Temple's inequality by Wick ordering in two dimensions

(a) A particle in two dimensions has H = −∇² + V with V = 2x⁴ − x³y/10 + y⁴ (ħ²/2m = 1). E₀ is its lowest energy. Enclose E₀ from the mean and variance of H in a Gaussian.
(b) As in (a), with V = 2x⁴ − x³y/10 + y⁴ + y².

Bounds are rounded outwards (lower ones down, upper ones up), and energy variances are rounded up. Gaps and percentages come from the rounded numbers as printed.

(a) The ground state is unchanged by every reversal of coordinates that keeps V; let E₁ be the next such level. With V₀ = 9x²/4 + 9y²/4,
  V − V₀ = 2(x² − xy/40 − y²/16 − 9/16)² + (127/128)(−2xy/635 + y² − 153/127)² + (3159/12700)(xy − 5/39)² − 27/13
V₀'s first such excited state is the one that grows as x² times its Gaussian, at 3/2 + 3/2 + 3 + 3 = 9, so E₁ ≥ 9 − 27/13 > 69/10 = ρ. If E₁ ≥ ρ, then (H − E₀)(H − ρ) ≥ 0, so a state of mean energy η < ρ and variance σ² gives Temple's bounds η − σ²/(ρ − η) ≤ E₀ ≤ η.

If a Gaussian φ² gives x the variance α, the Wick powers :x²: = x² − α, :x³: = x³ − 3αx and :x⁴: = x⁴ − 6αx² + 3α² are orthogonal, with ⟨(:xⁿ:)²⟩ = n!αⁿ. Mixed powers are their products. In them, the constant term of Hφ/φ is η and the rest gives σ².

Take φ = e^(−x² − y²), with variances (1/4, 1/4). Then
  Hφ/φ = 2x⁴ − x³y/10 + y⁴ − 4x² − 4y² + 4
    = 2:x⁴: − (1/10):x³y: + :y⁴: − :x²: − (3/40):xy: − (5/2):y²: + 41/16
  σ² = 2²(3/32) + (1/10)²(3/128) + (3/32) + (1/8) + (3/40)²(1/16) + (5/2)²(1/8) ≤ 1.38
with 57% of that from :y²:. So η = 41/16 and E₀ ≥ 41/16 − 1.38/(69/10 − 41/16) = 62303/27760 > 2.244.

Take φ = e^(−x² − 3y²/4), with variances (1/4, 1/3). Then
  Hφ/φ = 2x⁴ − x³y/10 + y⁴ − 4x² − 9y²/4 + 7/2
    = 2:x⁴: − (1/10):x³y: + :y⁴: − :x²: − (3/40):xy: − (1/4):y²: + 59/24
  σ² = 2²(3/32) + (1/10)²(1/32) + (8/27) + (1/8) + (3/40)²(1/12) + (1/4)²(2/9) ≤ 0.811
with 46% of that from :x⁴:. So η = 59/24 and E₀ ≥ 59/24 − 0.811/(69/10 − 59/24) > 2.275.

So 2.275 ≤ E₀ ≤ 2.459, a gap of 7.7% of the zero-point energy. Numerically (uncertified) E₀ ≈ 2.3962. On the same scale the lower bounds 2.244 and 2.275 miss it by 6.4% and 5.1%, and the upper bounds 2.563 and 2.459 by 7.0% and 2.6%.

(b) With V₀ = 4x² + 4y²,
  V − V₀ = 2(x² − xy/40 − y²/20 − 1)² + (199/200)(−xy/398 + y² − 320/199)² + (791/3980)(xy − 215/791)² − 14515/3164
V₀'s first such excited state is the one that grows as x² times its Gaussian, at 2 + 2 + 4 + 4 = 12, so E₁ ≥ 12 − 14515/3164 > 37/5 = ρ.

Take φ = e^(−x² − y²), with variances (1/4, 1/4). Then
  Hφ/φ = 2x⁴ − x³y/10 + y⁴ − 4x² − 3y² + 4
    = 2:x⁴: − (1/10):x³y: + :y⁴: − :x²: − (3/40):xy: − (3/2):y²: + 45/16
  σ² = 2²(3/32) + (1/10)²(3/128) + (3/32) + (1/8) + (3/40)²(1/16) + (3/2)²(1/8) ≤ 0.876
with 43% of that from :x⁴:. So η = 45/16 and E₀ ≥ 45/16 − 0.876/(37/5 − 45/16) > 2.621.

Take φ = e^(−x² − 7y²/8), with variances (1/4, 2/7). Then
  Hφ/φ = 2x⁴ − x³y/10 + y⁴ − 4x² − 33y²/16 + 15/4
    = 2:x⁴: − (1/10):x³y: + :y⁴: − :x²: − (3/40):xy: − (39/112):y²: + 545/196
  σ² = 2²(3/32) + (1/10)²(3/112) + (384/2401) + (1/8) + (3/40)²(1/14) + (39/112)²(8/49) ≤ 0.681
with 55% of that from :x⁴:. So η = 545/196 and E₀ ≥ 545/196 − 0.681/(37/5 − 545/196) > 2.633.

So 2.633 ≤ E₀ ≤ 2.781, a gap of 5.4% of the zero-point energy. Numerically (uncertified) E₀ ≈ 2.7282. On the same scale the lower bounds 2.621 and 2.633 miss it by 3.9% and 3.5%, and the upper bounds 2.813 and 2.781 by 3.1% and 1.9%.